Testing the textbook uncertainty estimate for a quartic potential on the line

A particle on the line has H = −d²/dx² + V with V = 2x⁴ + |x|³/4 + 9|x| (ħ²/2m = 1). E₀ is its lowest energy. The kinetic energy here is at least (1/4)/⟨x²⟩. Let C be the minimum over s > 0 of F = 1/(4s²) + V(s). Prove or refute the claim E₀ ≥ C.

Bounds, including those on C, are rounded outwards (lower ones down, upper ones up). Gaps and percentages come from the rounded numbers as printed.

The ground state has no node, so work among even states. By symmetry all formulas are written for x > 0.

Jensen's inequality would settle it if V were convex in x², but 9x is concave in it. Here F = 2s⁴ + s³/4 + 9s + 1/(4s²), and
  s²(F − 83/16) = 2s⁶ + s⁵/4 + 9s³ − 83s²/16 + 1/4 = (s − 3/8)²(2s⁴ + 7s³/4 + 33s²/32 + 256s/27 + 16/9) + 317s³/6912 + 5s²/6144 ≥ 0
while F(2/5) = 32/625 + 2/125 + 18/5 + 25/16 = 52297/10000 < 5.230. So C is at most that, and at least 83/16 > 5.187.

The state ψ = e^(−a²x²/2) has ⟨xⁿ⁺²⟩/⟨xⁿ⟩ = (n + 1)/(2a²) and ⟨x⟩ = 1/(√π·a), and kinetic energy a²/2. So ⟨H⟩ = a²/2 + 3/(2a⁴) + 1/(4√π·a³) + 9/(√π·a), which has a minimum near a = 1.83, and a = 2 gives E₀ ≤ 2 + 3/32 + 1/(32√π) + 9/(2√π) < 4.651. That is less than C, so the claim is false.

A valid lower bound. For real W(x), integrating ‖ψ′ + Wψ‖² by parts gives H = A†A + U, with A = d/dx + W and U = V + W′ − W² (W(0) = 0 leaves no boundary term). As A†A ≥ 0, E₀ ≥ inf U, and a number lies under U if the difference can be written with no negative term. With W = bx² + ax, U = (2 − b²)x⁴ + (1/4 − 2ab)x³ − a²x² + (2b + 9)x + a, and inf U is largest near a = 4.15 and b = −1.41. For W = 41x/10 − 13x²/10,
  W′ = 41/10 − 13x/5 and W² = 169x⁴/100 − 533x³/50 + 1681x²/100
  U = 31x⁴/100 + 1091x³/100 − 1681x²/100 + 32x/5 + 41/10
  U − 49/12 = x(x − 3/4)²(31x/100 + 91/8) + 5x²/64 + x/640 + 1/60 ≥ 0
so E₀ ≥ 49/12 > 4.083.

So 4.083 ≤ E₀ ≤ 4.651, a gap of 12% of the zero-point energy. Numerically (uncertified) E₀ ≈ 4.5976. On the same scale the lower bound misses it by 11%, and the upper by 1.2%. C ≈ 5.2055 lies above the numerical E₀ by 13% of that scale.